Effective mass along ∇z from the ground state's density, in a tetragonal lattice with space group P4₂22

In the infinite continuum, H = −∇² + (∇²√ρ)/√ρ has ground state √ρ, where

ρ = 1 − 0.1 C₁ + 0.2 C₂ − 0.2 C₃ + 0.8 C₄
C₁ = cos x + cos y
C₂ = cos x cos z − cos y cos z
C₃ = cos x cos y
C₄ = sin x sin y sin z

The coordinates are the phases of the reciprocal basis vectors, in which ∇² = ∂x² + ∂y² + 0.75∂z². For small k along ∇z the lowest band is φ|k|². Bound φ = m/m*, which is also a mean-field condensate's superfluid fraction at this density.

Bounds are rounded outwards (lower ones down, upper ones up). Percentages come from the printed numbers.

For periodic u, the state √ρ exp(iκ(z + u)) has energy κ²J, where J = ⟨ρ|∇(z + u)|²⟩ is a mean over the cell. The best u is exact to order κ², so φ = min J/0.75. Subdividing the cell proves 0.18 ≤ ρ ≤ 1.82, so φ ≥ 0.18. By Cauchy–Schwarz, any conserved current also gives a lower bound. A uniform one gives φ ≥ 1/⟨1/ρ⟩ ≥ 0.85, and straight streamlines (Leggett) the mean of each line's harmonic mean, φ ≥ 0.88. At fixed z, ρ averages to 1, so no u(z) improves on φ ≤ 1.

Any u has a residual r = ∇·ρ∇(z + u), and correcting it would lower J by exactly ⟨r (−∇·ρ∇)⁻¹ r⟩. Replacing ρ there by its extremes puts the minimum between J − R/0.18 and J − R/1.82, where R = ⟨r (−∇²)⁻¹ r⟩. These twelve waves are needed, with −∇²f = tf:

wave | t | mean square
f₁ = cos x sin z − cos y sin z | 1.75 | 1/2
f₂ = sin x sin y cos z | 2.75 | 1/8
f₃ = sin 2z | 3 | 1/2
f₄ = cos 2x sin z − cos 2y sin z | 4.75 | 1/2
f₅ = sin 2x sin y − sin x sin 2y | 5 | 1/2
f₆ = cos x cos y sin 2z | 5 | 1/8
f₇ = sin 2x sin y cos z + sin x sin 2y cos z | 5.75 | 1/4
f₈ = cos 2x cos y sin z − cos x cos 2y sin z | 5.75 | 1/4
f₉ = cos 2x sin 2z + cos 2y sin 2z | 7 | 1/2
f₁₀ = sin 2x sin y cos 2z − sin x sin 2y cos 2z | 8 | 1/4
f₁₁ = sin 2x sin 2y cos z | 8.75 | 1/8
f₁₂ = cos 2x cos 2y sin 2z | 11 | 1/8

∇z·∇C₁ = 0, ∇z·∇C₂ = −0.75 f₁, ∇z·∇C₃ = 0 and ∇z·∇C₄ = 0.75 f₂. So u = 0 has r = −0.15 f₁ + 0.6 f₂ and R = 0.15²×(1/2)/1.75 + 0.6²×(1/8)/2.75 ≈ 0.02279, giving 0.831 ≤ φ ≤ 0.984, which gains nothing from below. Next vary u in f₁ and f₂.

−∇·(C₁∇f₁) = (11/8) f₄
−∇·(C₂∇f₁) = (3/4) f₃ − (5/2) f₆ + (7/8) f₉
−∇·(C₃∇f₁) = −(3/8) f₁ + (11/8) f₈
−∇·(C₄∇f₁) = (1/2) f₅ − (7/8) f₁₀
−∇·(C₁∇f₂) = (15/8) f₇
−∇·(C₂∇f₂) = (3/4) f₅ + (9/8) f₁₀
−∇·(C₃∇f₂) = (19/16) f₁₁
−∇·(C₄∇f₂) = (3/16) f₃ − (7/16) f₉ + (11/16) f₁₂

With coefficients c₁ and c₂, J = 0.75 + 0.15 c₁ − 0.15 c₂ + 0.9125 c₁² + 0.34375 c₂². Near its minimum, u = −0.08 f₁ + 0.22 f₂ has J ≈ 0.72748 and
r = −0.004 f₁ − 0.005 f₂ − 0.021 f₃ − 0.011 f₄ − 0.001 f₅ − 0.04 f₆ + 0.04125 f₇ − 0.022 f₈ + 0.091 f₉ − 0.1055 f₁₀ + 0.05225 f₁₁ − 0.121 f₁₂.
Then R ≈ 0.00137 (its largest parts being 43% from f₉, 25% from f₁₀ and 12% from f₁₂), so 0.9598 ≤ φ ≤ 0.9690. The best u has the symmetry of ∇z·∇ρ, and all such waves up to a cutoff give:

symmetrized waves in u | J/0.75 ≤ | φ ≥ | φ ≤ | width/(1 − φ) | time
2 with t ≤ 2.75 | 0.9700 | 0.9598 | 0.9690 | 29% | 1 ms
5 with t ≤ 4.75 | 0.9699 | 0.9601 | 0.9689 | 27% | 0.8 ms
11 with t ≤ 7.75 | 0.9689 | 0.9636 | 0.9684 | 15% | 0.9 ms
25 with t ≤ 12 | 0.96795 | 0.96718 | 0.96788 | 2.2% | 6 ms
57 with t ≤ 20.75 | 0.96780 | 0.96764 | 0.96779 | 0.47% | 2 ms
126 with t ≤ 36 | 0.967766 | 0.967743 | 0.967764 | 0.065% | 7 ms
284 with t ≤ 61 | 0.9677603 | 0.9677586 | 0.9677601 | 0.0047% | 17 ms
562 with t ≤ 95.75 | 0.96775981 | 0.96775966 | 0.96775979 | 0.00040% | 46 ms

So 1.03331426 ≤ m*/m ≤ 1.03331441. Second order in ρ − 1 gives 1 − 0.02279/0.75, which is provably too high, by about 5.7% of 1 − φ. Along ∇x, φ lies in [0.9515, 0.9516], so that direction is heavier.

Changing the modulation gives:

ρ | second order | certified φ
1 − 0.05 C₁ + 0.1 C₂ − 0.1 C₃ + 0.4 C₄ | 0.9924 | [0.9923, 0.9924]
1 + 0.2 C₂ − 0.2 C₃ + 0.8 C₄ | 0.9696 | [0.9679, 0.9680]
1 − 0.1 C₁ − 0.2 C₃ + 0.8 C₄ | 0.9782 | [0.9767, 0.9768]
1 − 0.1 C₁ + 0.2 C₂ + 0.8 C₄ | 0.9696 | [0.9674, 0.9675]
1 − 0.1 C₁ + 0.2 C₂ − 0.2 C₃ | 0.9914 | [0.9916, 0.9917]